Three lower bounds compared for a quartic-plus-sextic potential in two dimensions

(a) A particle in two dimensions has H = −∇² + V with V = 2r⁶ + r⁴/4 (ħ²/2m = 1). E₀ is its lowest energy. Bound E₀ by a solvable potential, by a factorization and by Temple's inequality.
(b) As in (a), with V = 2r⁶ + 4r⁴.

Bounds are rounded outwards (lower ones down, upper ones up), and energy variances are rounded up. Gaps, percentages and ratios of misses come from the rounded numbers as printed.

(a) The ground state has no node, so work among radial states. Here ∇²ψ = ψ″ + ψ′/r, with weight r.

The harmonic potential V₀ = 9r²/4 has levels eₙ = (3/2)(4n + 2). Since
  V − V₀ + 7/8 = 2r⁶ + r⁴/4 − 9r²/4 + 7/8 = (r² − 1/2)²(2r² + 5/4) + (r² − 3/4)² ≥ 0
min–max gives E₀ ≥ 3 − 7/8 = 17/8.

For real W(r), integrating ‖ψ′ + Wψ‖² by parts gives H = A†A + U, with A = d/dr + W and U = V + div W − W², where div W = W′ + W/r (it is enough to treat ψ that vanish near r = 0). As A†A ≥ 0, E₀ ≥ inf U, and a number lies under U if the difference can be written with no negative term. With W = br³ + ar, U = (2 − b²)r⁶ + (1/4 − 2ab)r⁴ + (4b − a²)r² + 2a, and inf U is largest near a = 1.53 and b = 0.836. For W = 5r³/6 + 23r/15,
  div W = 10r²/3 + 46/15 and W² = 25r⁶/36 + 23r⁴/9 + 529r²/225
  U = 47r⁶/36 − 83r⁴/36 + 221r²/225 + 46/15
  U − 2273/750 = 47r⁶/36 − 83r⁴/36 + 221r²/225 + 9/250 = (r² − 9/10)²(47r²/36 + 2/45) + 17r²/3600 ≥ 0
so E₀ ≥ 2273/750 > 3.030.

Let E₁ be the next level in this sector. The harmonic potential V₀ = 9r² has levels eₙ = 3(4n + 2). Since
  V − V₀ + 7 = 2r⁶ + r⁴/4 − 9r² + 7 = (r² − 6/5)²(2r² + 83/20) + (9/10)(r² − 16/15)² ≥ 0
min–max gives E₁ ≥ 18 − 7 = 11. If E₁ ≥ ρ, then (H − E₀)(H − ρ) ≥ 0, so a state of mean energy η < ρ and variance σ² gives Temple's bounds η − σ²/(ρ − η) ≤ E₀ ≤ η.

For ψ = (1 + 2r²)φ with φ = e^(−2r²), (H − 3)ψ = (4r⁸ + 5r⁶/2 − 127r⁴/4 + 26r² − 3)φ. Averaging over the normalized φ², ⟨rⁿ⁺²⟩/⟨rⁿ⟩ = (n + 2)/8, so ⟨r²⟩ = 1/4, ⟨r⁴⟩ = 1/8, ⟨r⁶⟩ = 3/32, ⟨r⁸⟩ = 3/32, ⟨r¹⁰⟩ = 15/128, ⟨r¹²⟩ = 45/256, ⟨r¹⁴⟩ = 315/1024 and ⟨r¹⁶⟩ = 315/512. Then
  ‖ψ‖² = ⟨4r⁴ + 4r² + 1⟩ = 1/2 + 1 + 1 = 5/2
  (ψ, (H − 3)ψ) = ⟨8r¹⁰ + 9r⁸ − 61r⁶ + 81r⁴/4 + 20r² − 3⟩ = 15/16 + 27/32 − 183/32 + 81/32 + 5 − 3 = 19/32
  ‖(H − 3)ψ‖² = ⟨16r¹⁶ + 20r¹⁴ − 991r¹²/4 + 197r¹⁰/4 + 17825r⁸/16 − 1666r⁶ + 1733r⁴/2 − 156r² + 9⟩ = 315/32 + 1575/256 − 44595/1024 + 2955/512 + 53475/512 − 2499/16 + 1733/16 − 39 + 9 = 4901/1024
so η = 3 + (19/32)/(5/2) = 259/80 and σ² = (4901/1024)/(5/2) − (19/80)² < 1.86. Thus E₀ ≥ 259/80 − 1.86/(11 − 259/80) = 9929/3312 > 2.997.

So 3.030 ≤ E₀ ≤ 3.238, a gap of 6.5% of the zero-point energy. Numerically (uncertified) E₀ ≈ 3.1909. On the same scale the lower bounds 2.125, 3.030 and 2.997 miss it by 33%, 5.0% and 6.1%, and the upper by 1.5%. Here the factorization comes 0.1939/0.1609 ≈ 1.2 times closer than Temple's inequality.

(b) The harmonic potential V₀ = 4r² has levels eₙ = 2(4n + 2). Since
  V − V₀ + 7/8 = 2r⁶ + 4r⁴ − 4r² + 7/8 = 2r²(r² − 1/2)² + 6(r² − 3/8)² + 1/32 ≥ 0
min–max gives E₀ ≥ 4 − 7/8 = 25/8.

With W = br³ + ar, U = (2 − b²)r⁶ + (4 − 2ab)r⁴ + (4b − a²)r² + 2a, and inf U is largest near a = 2.09 and b = 1.17. For W = 29r³/25 + 209r/100,
  div W = 116r²/25 + 209/50 and W² = 841r⁶/625 + 6061r⁴/1250 + 43681r²/10000
  U = 409r⁶/625 − 1061r⁴/1250 + 2719r²/10000 + 209/50
  U − 4177/1000 = (409/625)r²(r² − 13/20)² + (6/3125)(r² − 5/4)² + 27r²/125000 ≥ 0
so E₀ ≥ 4177/1000 = 4.177.

The harmonic potential V₀ = 9r² has levels eₙ = 3(4n + 2). Since
  V − V₀ + 19/5 = 2r⁶ + 4r⁴ − 9r² + 19/5 = (r² − 3/4)²(2r² + 27/4) + r⁴/4 + 1/320 ≥ 0
min–max gives E₁ ≥ 18 − 19/5 = 71/5.

For ψ = φ = e^(−3r²/2), (H − 6)ψ = (2r⁶ + 4r⁴ − 9r²)φ. Averaging over the normalized φ², ⟨rⁿ⁺²⟩/⟨rⁿ⟩ = (n + 2)/6, so ⟨r²⟩ = 1/3, ⟨r⁴⟩ = 2/9, ⟨r⁶⟩ = 2/9, ⟨r⁸⟩ = 8/27, ⟨r¹⁰⟩ = 40/81 and ⟨r¹²⟩ = 80/81. Then
  (ψ, (H − 6)ψ) = ⟨2r⁶ + 4r⁴ − 9r²⟩ = 4/9 + 8/9 − 3 = −5/3
  ‖(H − 6)ψ‖² = ⟨4r¹² + 16r¹⁰ − 20r⁸ − 72r⁶ + 81r⁴⟩ = 320/81 + 640/81 − 160/27 − 16 + 18 = 214/27
so η = 6 − 5/3 = 13/3 and σ² = 214/27 − (5/3)² = 139/27. Thus E₀ ≥ 13/3 − (139/27)/(71/5 − 13/3) = 5077/1332 > 3.811.

So 4.177 ≤ E₀ ≤ 4.334, a gap of 3.7% of the zero-point energy. Numerically (uncertified) E₀ ≈ 4.2148. On the same scale the lower bounds 3.125, 4.177 and 3.811 miss it by 26%, 0.90% and 9.6%, and the upper by 2.8%. Here the factorization comes 0.4038/0.0378 ≈ 11 times closer than Temple's inequality.